A bulk donor with uniaxial chiral spin–orbit coupling, in a Zeeman field

In effective atomic units, H = ½p² + (σ_xp_x + σ_yp_y) + 0.2σ_zp_z − 0.2σ_z − 1/r, with Pauli matrices σ. Enclose E, the lowest level with J_z = L_z + σ_z/2 = −1/2, in the 3D continuum.

Bounds, including intermediate ones, are rounded outwards (lower ones down, upper ones up). Gaps and percentages come from the printed numbers.

Without the attraction, H₀ has the lowest band ½p² − √(p_x² + p_y² + (0.2p_z − 0.2)²). At its minimum the spin makes an angle with the field whose cosine is 5/24, and the energy is E₀ = −1²/2 − 0.2²/1.92 = −25/48.

Absorbing the coupling into a matrix gauge field costs at most (0.04 + 1 + 1)/2, so the diamagnetic inequality gives E ≥ −0.5 − 1.02 − 0.2 = −1.72. Giving 0.25p² to the attraction puts its lowest level in this sector, n = 1, at −0.5/0.5. Then the band of H₀ − 0.25p² starts at −1²/1 − 0.5·0.2²/1.92 = −97/96. Together, E ≥ −2.0105. From above, the trial function e^(−λr) with nℓ, m, spin = 1s, 0, ↓ has ⟨H⟩ = 0.5λ² − λ + 0.2, and λ = 1 gives E ≤ −0.3.

To prove E ≥ ε, show that H − ε has no negative eigenvalue. For a share t of the kinetic energy, write H − ε = [t(p² + λ²)/2 − 1/r] + W. The bracket is diagonal in the Sturmians, which are Coulomb functions with the common exponent λ and ⟨1/r⟩ = 1, here times i^ℓ. Its entries are tλn − 1, with n = radial nodes + ℓ + 1, so only the first few are negative. If W ≥ 0, then W ≥ WP(PWP)⁻¹PW for any projector P (Aronszajn), and with P on a few Sturmians that leaves a finite matrix. For one function φ, with w = ⟨s, Wφ⟩ on each Sturmian s, the determinant changes sign, so that one negative eigenvalue is lifted, if ⟨φ, Wφ⟩ + Σw²/(tλn − 1) < 0. Sturmians left out of a table have w = 0.

Take t = 0.38, λ = 1.8 and ε = −1.44. Then the band of H₀ − 0.19p² starts at −1²/1.24 − 0.62·0.2²/1.92 ≥ −0.81937. That is at least ε + tλ²/2 = −0.8244, so W ≥ 0. For the single Sturmian φ with nℓ, m, spin = 1s, 0, ↓,
  Wφ = [1.116/r − 0.18 + (σ_xp_x + σ_yp_y) + 0.2σ_zp_z − 0.2σ_z]φ.
The table has each operator's element between s and φ at λ = 1. By scaling, w is their sum with the weights −0.18/1.8 = −0.1, 1, 0.2 and −0.2/1.8 ≈ −0.11111, plus 1.116 for s = φ.
s (nℓ, m, spin) | overlap | σ_xp_x + σ_yp_y | σ_zp_z | σ_z | w | tλn − 1 | w²/(tλn − 1)
1s, 0, ↓ | 1 | 0 | 0 | −1 | 1.127 | −0.316 | −4.019
2s, 0, ↓ | −√2/2 | 0 | 0 | √2/2 | −0.007856 | 0.368 | 1.7e-4
2p, 0, ↓ | 0 | 0 | −√2/2 | 0 | −0.1414 | 0.368 | 0.05433
2p, −1, ↑ | 0 | 1 | 0 | 0 | 1.000 | 0.368 | 2.717
The last column and ⟨φ, Wφ⟩ = 1.127 add up to −0.12 < 0. That lifts the bracket's only negative entry, so E ≥ −1.44.

A mixture φ = Σ c·s does better, at t = 0.32, λ = 1.8 and ε = −1.284. Then the band of H₀ − 0.16p² starts at −1²/1.36 − 0.68·0.2²/1.92 ≥ −0.74947. That covers ε + tλ²/2 = −0.7656. With ⟨X⟩ for ⟨s, Xφ⟩ at λ = 1.8,
  w = ⟨s, Wφ⟩ = 1.224·n·c − 0.336⟨1⟩ + ⟨σ_xp_x + σ_yp_y⟩ + 0.2⟨σ_zp_z⟩ − 0.2⟨σ_z⟩.
s (nℓ, m, spin) | c | ⟨1⟩ | ⟨σ_xp_x + σ_yp_y⟩ | ⟨σ_zp_z⟩ | ⟨σ_z⟩ | w | tλn − 1 | w²/(tλn − 1)
1s, 0, ↓ | 15 | 8.3333 | −7.0000 | −0.70711 | −8.3333 | 10.085 | −0.424 | −239.88
2s, 0, ↓ | 0 | −5.8926 | 0 | 0 | 5.8926 | 0.80139 | 0.152 | 4.2252
2p, 0, ↓ | 1 | 1.11111 | 0 | −10.6066 | −1.11111 | 0.17557 | 0.152 | 0.203
2p, −1, ↑ | −7 | −7.7778 | 15.000 | 0 | −7.7778 | 2.0329 | 0.152 | 27.189
3s, 0, ↓ | 0 | 0 | 4.0415 | 0.40825 | 0 | 4.1232 | 0.728 | 23.353
3p, 0, ↓ | 0 | −0.55556 | 0 | 0 | 0.55556 | 0.075556 | 0.728 | 0.00784
3p, −1, ↑ | 0 | 3.8889 | 0 | 0 | 3.8889 | −2.0845 | 0.728 | 5.9686
3d, 0, ↓ | 0 | 0 | 5.7155 | −1.1547 | 0 | 5.4846 | 0.728 | 41.320
3d, −1, ↑ | 0 | 0 | 1.414214 | −7.000000 | 0 | 0.014214 | 0.728 | 2.78e-4
Here Σ cw = 137.2 and the last column sums to −137.6. Their total is negative, so E ≥ −1.284.

Now P takes all Sturmians with n ≤ N. The upper bound is Rayleigh–Ritz's in the same shells, with its own λ, and both are checked in interval arithmetic.
N | functions | λ | t | lower | upper | gap/binding | seconds, given λ
1 | 1 | 1.7 | 0.4 | −1.43 | −0.30 | 1.7 | 0.009
2 | 4 | 1.6 | 0.36 | −1.276 | −1.08 | 0.29 | 0.009
3 | 9 | 1.6 | 0.34 | −1.209 | −1.167 | 0.062 | 0.009
5 | 25 | 1.6 | 0.335 | −1.19480 | −1.19331 | 0.0022 | 0.01
7 | 49 | 1.6 | 0.334 | −1.194318 | −1.194273 | 6.7e-5 | 0.02
10 | 100 | 1.6 | 0.33 | −1.19430324 | −1.19430301 | 3.4e-7 | 0.02
The binding energy obeys 0.67346967 ≤ E₀ − E ≤ 0.67346991, and relative gaps use its lower end. The earlier lower bounds fall short of the best upper one by 78% (diamagnetic inequality), 121% (shared kinetic energy), 36% (one-function projection) and 13% (mixture).

Perturbation theory from −1/2 adds 0.2 at first order, and −1.02 (ℓ = 1) at second order. Its total, −1.320, is below the best lower bound by 19% of the binding energy.

Keeping only the lowest angular momenta, at N = 7 and the same λ, with t searched afresh:
max ℓ | its weight in ψ at N = 10 (uncertified) | lower | upper
0 | 0.4923 | −1.43 | −0.29
1 | 0.4455 | −1.256 | −1.120
2 | 0.0465 | −1.206 | −1.177
3 | 0.0137 | −1.1965 | −1.1917
4 | 0.0016 | −1.19462 | −1.19381

The best Ritz function's moments (uncertified), with the first trial's in brackets, are ⟨1/r⟩ ≈ 1.12 (1.00), ⟨r⟩ ≈ 1.29 (1.50), ⟨σ_xp_x + σ_yp_y⟩ ≈ −1.29 (0), ⟨σ_zp_z⟩ ≈ −0.0472 (0) and ⟨σ_z⟩ ≈ −0.0823 (−1.00).

Other levels, bounded the same way:
sector | level | lower | upper | level − E ≥ | ≤
J_z = 1/2 | 1 | −1.29760 | −1.29759 | −0.10330 | −0.10328
J_z = 3/2 | 1 | −0.88753 | −0.88752 | 0.30677 | 0.30679
J_z = −3/2 | 1 | −0.85937 | −0.85935 | 0.33493 | 0.33496

The sector's lowest level of H + gσ_z is concave in g, and its slope is the mean ⟨σ_z⟩. So the chords between lower bounds at ±g and E ≤ −1.19430301 enclose that mean.
g | lower at g | lower at −g | mean ≥ | ≤
0.06 | −1.20091114 | −1.19105017 | −0.111 | −0.054
0.006 | −1.19481397 | −1.19382607 | −0.0852 | −0.0794
0.0006 | −1.19435280 | −1.19425401 | −0.0830 | −0.0816